Second-order bounds on the valence s population of As in arsine

Arsine, AsH₃, has three equal bonds from As, spaced evenly about the z axis at the polar angle ∠HAsz, one of them in the yz plane. It has As–H = 1.53 Å and ∠HAsz = 56°. Ĥ is the Coulomb Hamiltonian of 8 electrons (28 more are frozen) in 7 orbitals: 7a₁² 5e⁴ 8a₁² of Hartree–Fock (RHF) in cc-pVDZ, and the 3 virtual combinations closest to the STO-3G space. Its rounded integrals define a finite-basis problem, not the continuum one. Energies are in Eh, with totals counted from E(RHF) = −2235.898 Eh. The Fock levels are 7a₁ −0.829 (68% on As), 5e −0.491 (57% on H), 8a₁ −0.381 (84% on As), 6e 0.324 (57% on As) and 9a₁ 0.477 (52% on H). Percentages are uncertified weights of orbitals on sets of like atoms and, below, of vectors in excitations i → a of the RHF determinant (only the largest are listed).

ψ is the lowest of 260 ¹A′ states (in Cs), and A is the valence s population of As, the number of electrons in that atomic orbital. Operators are projected on these states. Atomic orbitals are the valence STO-3G functions, projected on the active orbitals and Löwdin-orthogonalized. Enclose ⟨A⟩ in ψ with a width quadratic in the error of the trial states φ: configuration interaction truncated by excitation rank. A sharp floor under the second level may be used. Bounds are rounded outwards. Widths are taken from the printed bounds; other table entries, intermediate steps and diagnostics use unrounded values.

As exceptions, shares of the width and ratios quoted in the text come from the printed numbers. The bound s on the sine of φ's angle to ψ is rounded up.

The one-electron matrix of A has the rounded eigenvalues 0 (×6), 1. Filling the unrounded ones from either end with 4 pairs gives A₋ = 0 ≤ A ≤ A₊ = 2. The second ¹A′ level (84% 8a₁ → 6e), rounded down, is β = 0.373. A verified Cholesky factorization of Ĥ − β plus a rank-one term proves that only ψ lies below it (this step needs the whole matrix, and is not timed below). Let E and a be the means in φ, r = (Ĥ − E)φ, σ = ‖r‖ and f = (A − a)φ. By Temple and Eckart, the sine of φ's angle to ψ is at most s = σ/√(σ² + (β − E)²).

For x ⊥ φ, subtracting [Ĥ, |x⟩⟨φ| − |φ⟩⟨x|] from A leaves ⟨A⟩ unchanged since ψ is an eigenstate (the hypervirial theorem). In φ, the mean becomes a′ = a − 2⟨r, x⟩ and the spread ρ = ‖f − Kx‖, where K is Ĥ − E projected off φ. Splitting ψ along and across φ then puts ⟨A⟩ between a′ ∓ 2sρ + s²(A∓ − a′ ∓ 2σ‖x‖), and solving Kx ≈ f removes the term linear in s.

CISDTQ has E = −0.0492 and σ = 0.006148, so s = 0.006148/√(0.006148² + 0.4222²) ≈ 0.0146. It has a = 1.692074, ‖f‖ = 0.5084 and ⟨r, f⟩ = −2.17×10⁻⁶. On f, K has mean 0.94284 and root mean square 0.99000, so the best multiple is x = (0.94284/0.99000²) f = 0.962 f, with ρ = 0.5084×√(1 − (0.94284/0.99000)²) ≈ 0.155. With x minimizing ρ among m vectors f, Kf, …:
m | ms | ρ | ‖x‖ | a′ | 2sρ | lower | upper
0 | – | 0.508 | 0 | 1.692074 | 0.0148 | 1.676 | 1.707
1 | 0.5 | 0.155 | 0.489 | 1.692078 | 0.00452 | 1.6872 | 1.6967
2 | 1 | 0.0656 | 0.582 | 1.692085 | 0.00191 | 1.6898 | 1.6941
4 | 2 | 0.0158 | 0.625 | 1.692087 | 0.000460 | 1.6912 | 1.6927
8 | 4 | 0.000632 | 0.630 | 1.692095 | 1.84×10⁻⁵ | 1.69171 | 1.69219
16 | 5 | 2.88×10⁻⁷ | 0.630 | 1.692096 | 8.40×10⁻⁹ | 1.69173 | 1.69217

At m = 8 the bounds are 1.692095 − 1.84×10⁻⁵ − 0.000212×(1.692 + 0.0077) and 1.692095 + 1.84×10⁻⁵ + 0.000212×(0.308 + 0.0077). The two terms in ρ are then 7.7% of the width, against 95% at m = 0. The last x is 49% 7a₁ → 9a₁ and 43% 8a₁ → 9a₁, and its largest contributions to a′ − a are 1.9×10⁻⁵ (5e⁴ 8a₁ → 6e⁴ 9a₁), 1.1×10⁻⁵ (5e⁴ 8a₁² → 6e⁴ 9a₁²) and −5.1×10⁻⁶ (7a₁ 5e³ 8a₁ → 6e³ 9a₁²).

Diagonalization gives 1.69210, from which these errors are counted. Each row uses the first m within 15% of its best width, and the last column divides its width by 0.0111, the distance from RHF's 1.6810 to the uncertified true 1.6921 (A₋ or A₊ marks a bound no better than that):
φ | dimension | σ | s | error of a | of the last a′ | width at m = 0 | m used | lower | upper | relative width
RHF | 1 | 0.239 | 0.540 | −0.011 | 0.0034 | 1.4 | 4 | 1.08 | 1.91 | 75
CISD | 51 | 0.0558 | 0.132 | −0.0013 | 5.4×10⁻⁵ | 0.31 | 8 | 1.661 | 1.699 | 3.4
CISDT | 134 | 0.0539 | 0.127 | −0.00074 | 1.9×10⁻⁵ | 0.30 | 8 | 1.663 | 1.699 | 3.2
CISDTQ | 222 | 0.00615 | 0.0146 | −2.1×10⁻⁵ | 2.0×10⁻⁷ | 0.031 | 8 | 1.69171 | 1.69219 | 0.043
CISDTQ5 | 253 | 0.00548 | 0.0130 | −8.5×10⁻⁶ | −1.1×10⁻⁸ | 0.028 | 8 | 1.69179 | 1.69217 | 0.034

From CISD to CISDTQ5, s falls 10-fold, the plain width 11-fold and the corrected one 100-fold. The RHF value, 1.680975, is first excluded by CISDTQ, and CISDTQ5 proves that correlation in this space raises ⟨A⟩ by 0.01081 to 0.01120. Of the uncertified shift, 0.0111, changes of occupation (chiefly 7a₁ −0.009, 5e −0.059, 8a₁ −0.020, 6e +0.064 and 9a₁ +0.024) supply −0.0057. The other 0.0168 is off-diagonal, A_pq times the density matrix, with its largest terms from 8a₁–9a₁ (2×0.169×0.0201 ≈ 0.0068), 7a₁–9a₁ (2×0.325×0.00868 ≈ 0.0056) and 7a₁–8a₁ (2×0.345×0.00632 ≈ 0.0044).

Changing As–H from 1.53 Å, with new orbitals, CISDTQ5 gives:
As–H | RHF | range | s | m | ρ | a′ | lower | upper
1.30 Å | 1.533 | [0, 2] | 0.0063 | 8 | 0.00041 | 1.540753 | 1.540688 | 1.540776
1.80 Å | 1.803 | [0, 2] | 0.032 | 8 | 0.00086 | 1.8171 | 1.8151 | 1.8174
2.10 Å | 1.888 | [0, 2] | 0.082 | 8 | 0.0011 | 1.903 | 1.890 | 1.904
2.40 Å | 1.936 | [0, 2] | 0.20 | 4 | 0.011 | 1.949 | 1.872 | 1.957

So ⟨A⟩ rises at each step up to 2.10 Å.